Density-matrix bounds for quartet CoH₂ as its Co–H bonds stretch, (11e, 8o)

The model geometry, chosen for the quartet, is C2v, with these bond lengths in Å: each Co–H 1.58. Angle: H1–Co–H2 142°. From there Co–H1 and Co–H2 are set to r = 1.3, 1.58, 1.9, 2.3 and 2.7 Å, the pieces moving rigidly. At each point H is the Coulomb Hamiltonian of 11 electrons in the 8 natural orbitals of a ⁴A₂ CASSCF/cc-pVDZ solution, with 9 inner orbitals (5 a₁, 2 b₁, 2 b₂) kept full. This finite model is defined by its integrals in double precision, and its lower bounds say nothing about the continuum.

Orbitals at 1.58 Å (C2v labels; main atomic weights):
1 (a₁): σ(Co–H); H 1s 68%, Co 4s 24%
2 (b₂): nonbonding; H 1s 91%
3 (a₂), 4 (a₁), 5 (b₂), 6 (b₁), 7 (a₁): Co 3d
8 (a₁): σ*(Co–H); Co 4s 66%, H 1s 28%

E(r) is H's lowest quartet eigenvalue, in millihartree (mEh) from −1382.530 hartree. The correlation energy will mean its depth below Φ, the high-spin determinant of these orbitals with most weight in that state. How do the lower bounds hold up along this path, and what do they prove about its shape?

Energy bounds are rounded outwards (lower ones down, upper ones up). The gaps and percentages that follow come from the printed numbers.

⟨H⟩ is linear in the one- and two-electron density matrices (the moments), so its minimum under conditions that every state obeys is a lower bound, here certified in interval arithmetic. The minimizing moments are called the optimum. With annihilators a, occupations n = a†a and their total N, ⟨B†B⟩ ≥ 0 for any linear combination B of monomials aa (D), a†a† (Q) or a†a (G). For aaa (T1) or a†aa (T2), the three-electron terms cancel in ⟨B†B + BB†⟩ ≥ 0. With S_z = S = 3/2, the sum rules are ⟨X(N↑ − 7)⟩ = ⟨X(N↓ − 4)⟩ = ⟨XS₊⟩ = 0 for X = 1 or a†a.

Full CI gives the trial state Ψ (⁴A₂), which is numerically exact, so the gaps below are the lower bounds' own slack.
r | natural occupations | weight of Φ | correlation energy | E ≤
1.3 Å | 2.00 2.00 1.99 1.99 1.01 1.00 1.00 0.02 | 0.99 | 20.8 | 70.137
1.58 Å | 1.99 1.99 1.96 1.96 1.04 1.04 1.00 0.02 | 0.95 | 14.4 | −14.841
1.9 Å | 1.99 1.98 1.94 1.94 1.06 1.06 1.00 0.03 | 0.92 | 16.4 | −2.765
2.3 Å | 1.98 1.95 1.95 1.94 1.05 1.05 1.00 0.08 | 0.91 | 25.4 | 58.379
2.7 Å | 2.00 1.99 1.99 1.53 1.01 1.00 1.00 0.47 | 0.76 | 101 | 111.691

Lower bounds, with each gap as a share of the correlation energy:
r | DQ | DQG | DQG+T1 | DQG+T1+T2
1.3 Å | −35.9 (510%) | 68.243 (9.1%) | 69.434 (3.4%) | 70.102 (0.17%)
1.58 Å | −204.3 (1316%) | −16.786 (14%) | −15.548 (4.9%) | −14.862 (0.15%)
1.9 Å | −288 (1739%) | −3.951 (7.2%) | −3.121 (2.2%) | −2.777 (0.073%)
2.3 Å | −385 (1746%) | 57.072 (5.1%) | 58.067 (1.2%) | 58.367 (0.047%)
2.7 Å | −454 (560%) | 101.53 (10%) | 111.290 (0.40%) | 111.676 (0.015%)
mean seconds | 0.3 | 0.5 | 0.9 | 7.7

Next is the DQG optimum, uncertified. An eigenvalue is the least value of a condition's mean square over B with coefficients of norm 1 (– if above −10⁻⁵). At 2.7 Å another quartet is so close that the optimum may resemble a mixture of states.
r | DQG gap | largest difference from Ψ's occupations | T1 eigenvalue | T2 eigenvalue | gap closed by T1
1.3 Å | 1.894 | 0.014 | −0.0039 | −0.0062 | 63%
1.58 Å | 1.945 | 0.021 | −0.0095 | −0.014 | 64%
1.9 Å | 1.186 | 0.014 | −0.0082 | −0.014 | 70%
2.3 Å | 1.307 | 0.022 | −0.015 | −0.029 | 76%
2.7 Å | 10.161 | 0.41 | −0.082 | −0.19 | 96%

At 1.58 Å, Ψ has the leading weights |22221110⟩ 0.951, |22112210⟩ 0.034, |20221112⟩ 0.0050 (digits are occupations of that point's natural orbitals, in order). The DQG optimum violates T1, for example on orbitals 2 [nonbonding] and 3, 4, 5, 6 [Co 3d]. Take B₁ = a₅↓a₃↓a₂↓ and B₂ = a₆↓a₅↓a₄↓ (braces are anticommutators).
rounded mean of | Ψ | DQG
{B₁†, B₁} = n₂↓n₃↓n₅↓ + (1−n₂↓)(1−n₃↓)(1−n₅↓) = 1 − n₂↓ − n₃↓ − n₅↓ + n₂↓n₃↓ + n₂↓n₅↓ + n₃↓n₅↓ | 0.000 | 0.002
{B₂†, B₂} = n₄↓n₅↓n₆↓ + (1−n₄↓)(1−n₅↓)(1−n₆↓) | 0.000 | −0.001
{B₁†, B₂} = −[n₅↓ + (1−n₅↓)]a†₂↓a†₃↓a₆↓a₄↓ = −a†₂↓a†₃↓a₆↓a₄↓ | 0.000 | −0.005
The last column's −0.001 for B₂ is already impossible, and the cross term makes it worse. For B = B₁ + B₂, ⟨B†B + BB†⟩ = 0.002 − 0.001 − 2×0.005 = −0.009, against 0.000 in Ψ. Alone, this 2×2 block gives E ≥ −16.760, closing 1.3% of the gap.

That optimum also violates T2, for example on orbitals 3 [Co 3d] and 8 [σ*(Co–H)]. For B = a†₈↑a₈↓a₃↓, {B†, B} = n₃↓(1−n₈↑)n₈↓ + (1−n₃↓)n₈↑(1−n₈↓) = n₈↑ − n₃↓n₈↑ + n₃↓n₈↓ − n₈↑n₈↓ has the mean 0.002 in Ψ, but −0.003 in that optimum. Alone, this inequality gives E ≥ −16.768, closing 0.9% of the gap.

At 2.7 Å, where the DQG gap is largest in mEh, Ψ has the leading weights |22221110⟩ 0.758, |22201112⟩ 0.229, |21122210⟩ 0.0040. The DQG optimum violates T1, for example on orbitals 3, 5, 6 [Co 3d]. For B = a₆↓a₅↓a₃↓, {B†, B} = n₃↓n₅↓n₆↓ + (1−n₃↓)(1−n₅↓)(1−n₆↓) = 1 − n₃↓ − n₅↓ − n₆↓ + n₃↓n₅↓ + n₃↓n₆↓ + n₅↓n₆↓ has the rounded mean 0.000 in Ψ, but −0.037 in that optimum. Alone, this inequality gives E ≥ 101.69, closing 1.6% of the gap.

That optimum also violates T2, for example on orbitals 2 [Co 3d], 4 [nonbonding], 6, 7 [Co 3d] and 8 [σ*(Co–H)]. Take B₁ = a†₄↑a₆↓a₂↓ and B₂ = a†₈↑a₇↓a₂↓.
rounded mean of | Ψ | DQG
{B₁†, B₁} = n₂↓(1−n₄↑)n₆↓ + (1−n₂↓)n₄↑(1−n₆↓) = n₄↑ − n₂↓n₄↑ + n₂↓n₆↓ − n₄↑n₆↓ | 0.000 | 0.196
{B₂†, B₂} = n₂↓n₇↓(1−n₈↑) + (1−n₂↓)(1−n₇↓)n₈↑ | 0.001 | 0.015
{B₁†, B₂} = [n₂↓ + (1−n₂↓)]a†₆↓a†₈↑a₇↓a₄↑ = a†₆↓a†₈↑a₇↓a₄↑ | 0.000 | 0.097
In the last column the cross term's size exceeds the Cauchy–Schwarz limit √(0.196×0.015) = 0.054. For B = B₁ − 2B₂, ⟨B†B + BB†⟩ = 0.196 + 4×0.015 − 4×0.097 = −0.132, against 0.004 in Ψ. Alone, this 2×2 block gives E ≥ 101.55, closing 0.2% of the gap.

One point's lower bound and another's upper bound enclose E(2.7 Å) − E(1.58 Å), which the trial energies put at 126.532.
conditions | at least | at most | width over that
DQG | 101.53 − (−14.841) = 116.371 | 111.691 − (−16.786) = 128.477 | 9.6%
DQG+T1 | 111.290 − (−14.841) = 126.131 | 111.691 − (−15.548) = 127.239 | 0.88%
DQG+T1+T2 | 111.676 − (−14.841) = 126.517 | 111.691 − (−14.862) = 126.553 | 0.028%
DQG proves that 1.58 Å is the lowest of these points in this orbital space, whereas DQ cannot rule out 1.3 Å, 1.9 Å, 2.3 Å or 2.7 Å.